Bounds on ground-state correlations in the t–J model on a chain with four-rings, pentagons and three sites per cell at n = 1/2

Spin-½ electrons move on an infinite one-dimensional lattice with sites A, B and C in each cell, and the operators c are projected so that no site is doubly occupied. Each cell's bonds, with the far end's cell offset in brackets, are of three types:
  α: A–B, B–C
  β: A–C(1)
  γ: B–A(1), C–B(1)
Coordination numbers are 3 for A and C, and 4 for B.

  H = Σ_bonds [−t T_ij + J(S_i·S_j − (1/4) n_i n_j)],

with T_ij = Σ_σ (c†_iσ c_jσ + h.c.), n_i = n_i↑ + n_i↓ and S_i the spin at i. Here t = 1 and J = 0.3. There are n = 1/2 electrons per site, or 3/2 per cell, and e is the ground-state energy per site. What can be proved about ⟨S(A0)·S(B0)⟩ and ⟨T(A0,C1)⟩ and about other local means, in any ground state averaged over the translations and point symmetries of H? Sites are named by position, so B1 is site B of cell 1.

Bounds and proved ranges are rounded outwards (lower ends down, upper ends up), and a tiny safety margin can shift even round values. Percentages and ratios come from the printed numbers.

Averaging also over spin rotations changes none of the means bounded here. The state's expectation values (moments) have the given density, and obey four more kinds of constraint. Minimizing and maximizing a mean over all symmetric moments that do so is a semidefinite program, whose dual certifies the range.

Positivity: ⟨O†O⟩ ≥ 0 for every O on one bond, and for all linear combinations of the following. Operators are taken from windows: those of radius 0 to 2, counted in bonds, around the sites A0 C1 hold 2, 6 and 14 sites. The largest supplies c_i. That of radius 1 supplies S_i; n_i; c†_i c_j; c_i c_j; ñ_i c_j; S_i c_j; S_i S_j; S_i c_l; ñ_i c_l. Here a pair i, j is a bond; l is two bonds from i; ñ_i = n_i − 2/3. Adjoints and all spin components are included. Positivity is also imposed for all O on the sites A0 B0 A1 C1. These involve 581 moments and give e ≥ −0.980.

Energy: a ground state lies below every trial state. Uncorrelated sites, filled at random, have energy −0.03125. A Fermi sea with one fixed spin direction on each site (a net spin of 0.25 per site) gives e ≤ −0.768. Matrix-product states of bond dimension 16, 40 and 100 give e ≤ −0.815, −0.836 and −0.842. So the moments' energy is held below −0.842.

Stationarity: ⟨[H, O]⟩ = 0 for every number-conserving O. A search among O of low degree gave three independent equations with no new moments, raising the bound to −0.979. Of two simple examples, the one most violated without stationarity follows. We write S_ij = ½ c†_i σ c_j + h.c. (σ being the Pauli matrices).
O = Σ_σ c†_iσ c_jσ − h.c., with i = A2, j = B1, gives after merging equivalent terms
  2⟨n(A1)⟩ − 2⟨n(B1)⟩ + ⟨T(A1,A2)⟩ − ⟨T(B1,B2)⟩ + ⟨T(C1,A2)⟩ + ⟨T(C0,A2)⟩ − ⟨T(B1,C3)⟩ + 0.075⟨n(A1) T(B1,A2)⟩ − 0.5⟨n(B1) T(A1,A2)⟩ − 0.3⟨S(A1)·S(B1,A2)⟩ + 2⟨S(B1)·S(A1,A2)⟩ − 0.5⟨n(B1) T(C1,A2)⟩ + 0.075⟨n(C1) T(B1,A2)⟩ + 2⟨S(B1)·S(C1,A2)⟩ − 0.3⟨S(C1)·S(B1,A2)⟩ + 0.5⟨n(A2) T(B1,B2)⟩ − 0.075⟨n(B2) T(B1,A2)⟩ − 2⟨S(A2)·S(B1,B2)⟩ + 0.3⟨S(B2)·S(B1,A2)⟩ + 0.075⟨n(C0) T(B1,A2)⟩ − 0.5⟨n(B1) T(C0,A2)⟩ − 0.3⟨S(C0)·S(B1,A2)⟩ + 2⟨S(B1)·S(C0,A2)⟩ + 0.5⟨n(A2) T(B1,C3)⟩ − 0.075⟨n(C3) T(B1,A2)⟩ − 2⟨S(A2)·S(B1,C3)⟩ + 0.3⟨S(C3)·S(B1,A2)⟩ = 0.
Without stationarity, the moments found at the lowest and highest ⟨S(A0)·S(B0)⟩ make it −0.07 and −0.11.

Stability: the state is a ground state of H − μN for some chemical potential μ, so ⟨O†[H − μN, O]⟩ ≥ 0. This is imposed for linear combinations of one-site operators from the window of radius 1. Since μ is unknown, they have to conserve N. For Hermitian O it is the sum rule ⟨[O, [H, O]]⟩ ≥ 0:
  O = n(A1) gives ⟨T(A1,B1)⟩ + ⟨T(A1,C2)⟩ + ⟨T(B0,A1)⟩ ≥ 0;
  O = Sᶻ(A1) gives 0.25⟨T(A1,B1)⟩ − 0.2⟨S(A1)·S(B1)⟩ + 0.25⟨T(A1,C2)⟩ − 0.2⟨S(A1)·S(C2)⟩ + 0.25⟨T(B0,A1)⟩ − 0.2⟨S(B0)·S(A1)⟩ ≥ 0.

The table has the proved ranges as constraints are added, and then as some are weakened again.
constraints | ⟨S(A0)·S(B0)⟩ | ⟨T(A0,C1)⟩ | seconds
single bonds and energy | −0.376 to 0.126 | −1.000 to 1.000 | <0.1
positivity and energy | −0.232 to 0.079 | −0.055 to 0.878 | 2
+ stationarity | −0.232 to 0.079 | −0.052 to 0.878 | 2
+ stability | −0.232 to 0.079 | −0.052 to 0.878 | 2
all four, with the mean-field ceiling −0.768 | −0.267 to 0.090 | −0.259 to 0.924 | 2
no energy ceiling | −0.376 to 0.123 | −0.447 to 1.000 | 2
no energy ceiling and no stability | −0.376 to 0.126 | −1.000 to 1.000 | 1
For ⟨S(A0)·S(B0)⟩, stationarity leaves the range as it is. With no ceiling it is 1.6 times as wide. For ⟨T(A0,C1)⟩, stationarity narrows the range hardly at all. With no ceiling it is 1.6 times as wide, and there stability cuts 28% of the range.

With all constraints, the proved ranges are these, beside uncertified values.
mean | bonds apart | proved range | best trial state | mean field
⟨n(A0)⟩ | 0 | 0.359 to 0.594 | 0.500 | 0.522
⟨n(B0)⟩ | 0 | 0.313 to 0.782 | 0.500 | 0.455
⟨T(A0,C1)⟩ | 1 | −0.052 to 0.878 | 0.561 | 0.631
⟨T(B0,A1)⟩ | 1 | 0.160 to 0.794 | 0.482 | 0.432
⟨T(A0,B0)⟩ | 1 | 0.108 to 0.749 | 0.440 | 0.405
⟨T(A0,B1)⟩ | 2 | −0.347 to 0.491 | 0.109 | −0.089
⟨T(B0,B1)⟩ | 2 | −0.394 to 0.592 | 0.229 | 0.110
⟨S(A0)·S(B0)⟩ | 1 | −0.232 to 0.079 | −0.037 | 0.049
⟨S(A0)·S(C1)⟩ | 1 | −0.274 to 0.091 | −0.013 | 0.043
⟨S(B0)·S(A1)⟩ | 1 | −0.224 to 0.075 | −0.040 | 0.048
⟨S(B0)·S(C2)⟩ | 2 | −0.265 to 0.098 | 0.002 | 0.059
⟨n(A0) n(B0)⟩ | 1 | 0.062 to 0.358 | 0.205 | 0.197
⟨n(B0) n(A1)⟩ | 1 | 0.052 to 0.343 | 0.198 | 0.191
⟨n(A0) n(C1)⟩ | 1 | 0.011 to 0.396 | 0.172 | 0.174
⟨n(B0) n(C2)⟩ | 2 | 0.091 to 0.399 | 0.247 | 0.238
⟨n(B0) n(B1)⟩ | 2 | 0.012 to 0.613 | 0.245 | 0.204

The sign of the spin correlation is left open for ⟨S(A0)·S(B0)⟩, ⟨S(A0)·S(C1)⟩, ⟨S(B0)·S(A1)⟩ and ⟨S(B0)·S(C2)⟩. The ranges exclude none of the mean-field values. The energy itself is known to 17% of the 0.811 gained over the uncorrelated sites: −0.979 ≤ e ≤ −0.842.